²²O in the d5/2–s1/2–d3/2 shell model with a surface delta force, spin 0

²²O is modelled as six neutrons outside an inert ¹⁶O core, in the finite basis of the orbits 0d5/2, 1s1/2 and 0d3/2 at ε = 0, 0.9 and 5.1 MeV. They interact only through the surface delta force −4πA δ(Ω₁₂), with all radial integrals set to 1 and A = 1 MeV. Bound E, the lowest of the 14 levels with spin I = 0.

Bounds are rounded outwards (lower ones down, upper ones up). Gaps come from the printed numbers, and each set of other percentages is rounded to sum to 100%, counting any unlisted rest.

Diagonal elements of the interaction V, in MeV:
d5/2–d5/2, J = 0, 2, 4: −3.00, −0.69, −0.29
d5/2–s1/2, J = 2, 3: −1.20, 0
d5/2–d3/2, J = 1…4: 0, −0.34, 0, −1.14
s1/2–s1/2, J = 0: −1.00
s1/2–d3/2, J = 1, 2: 0, −0.80
d3/2–d3/2, J = 0, 2: −2.00, −0.40
Between J = 0 pairs in d5/2, s1/2, d3/2, V ≈ [−3.00, −1.73, −2.45; −1.73, −1.00, −1.41; −2.45, −1.41, −2.00].

Average over all determinants of (d5/2)⁶. Pair counts times means of the unrounded V are 15·(−0.600) for d5/2–d5/2. With Σε = 0, this centroid, taken without regard to spin, is −9.00.

H is the sum over 15 pairs of V + (ε₁ + ε₂)/5, whose lowest eigenvalues are at least −5.389 (J = 0), −2.866 (J = 2), −0.782 (J = 4) and 0.064 (J = 2). So E ≥ 15·(−5.389) ≥ −80.84. By Yang's bound one pair state holds at most 6·8/(2·12) = 2 pairs, so filling the multiplets gives E ≥ 2·(−5.389) + 10·(−2.866) + 3·(−0.782) ≥ −41.79.

Minimizing ⟨H⟩ over two-body density matrices that obey necessary conditions gives a lower bound. Coupled to good angular momentum, the matrix has 30 entries, with ⟨I²⟩ = 0. D, Q and G require ⟨O†O⟩ ≥ 0 for O = aa, a†a† and a†a, and T1 and T2 require ⟨O†O + OO†⟩ ≥ 0 for a†a†a† and a†a†a, in blocks labelled by the rank of O. Where a row's optimum clearly violates a block not yet imposed, one is named.
conditions | blocks, largest size | E ≥ | gap | violated eigenvalue | time
D | 5, 5 | −46.297 | 1048% | G(1): −2.7 | 30 ms
DQ | 10, 5 | −45.991 | 1038% | G(1): −2.0 | 30 ms
DG | 11, 8 | −12.431 | 5.6% | T2(3/2): −0.027 | 90 ms
DQG | 16, 8 | −12.431 | 5.6% | T2(3/2): −0.027 | 0.1 s
+T1 | 22, 10 | −12.371 | 3.7% | T2(5/2): −0.015 | 0.1 s
+T2 | 29, 32 | −12.263 | 0.40% | – | 0.3 s
From above, seniority 0 (6 states, 3 ms) gives −12.195 and diagonalization (142 states, 30 ms) gives −12.250. So −12.263 ≤ E ≤ −12.250 MeV, with the lower bound from the +T2 row, whose own certificate isn't printed. Gaps to that upper bound are shares of 3.250 MeV, the trial state's gain below the centroid.

In the trial state, the DQG certificate's squares make up its gap of 0.181 MeV (G 66%, D 34%). Of its 6 G blocks, these matter most. Listed, from unrounded values, are the lowest eigenvalue at the DQ optimum, the MeV lost if the block is dropped, its squares' value in the trial state, and the main transitions in its leading square (where that is well determined).
block | eigenvalue | loss | value | transitions
(1) | −2.00 | 6.4 | 0.04 | –
(3) | −1.17 | 0.40 | 0.02 | 36% s1/2→d5/2, 21% d3/2→d5/2, 16% d5/2→s1/2
(2) | −1.17 | 0.12 | 0.06 | 69% d3/2→d5/2, 13% d3/2→s1/2, 6% s1/2→d5/2

The orbits' occupations (uncertified), and the number of pairs in the fullest J = 0 state:
optimum | d5/2 | s1/2 | d3/2 | pairs
DQ | 3.00 | 1.00 | 2.00 | 8.10
DQG | 4.71 | 1.00 | 0.29 | 1.56
+T1 | 4.69 | 1.02 | 0.29 | 1.58
+T2 | 4.66 | 1.05 | 0.28 | 1.58
seniority 0 | 4.63 | 1.08 | 0.29 | 1.60
diagonalization | 4.66 | 1.06 | 0.28 | 1.58

The lowest level of each of these spins, with the same H, has these two lower bounds and upper bound:
I | DQG | +T2 | E ≤
0 | −12.44 | −12.27 | −12.25
2 | −11.73 | −11.29 | −9.77
4 | −9.63 | −8.41 | −7.48
6 | −5.77 | −2.87 | −2.43
Above the I = 0 level, I = 2 lies at 0.96 to 2.50, I = 4 lies at 3.84 to 4.79 and I = 6 lies at 9.38 to 9.84 MeV.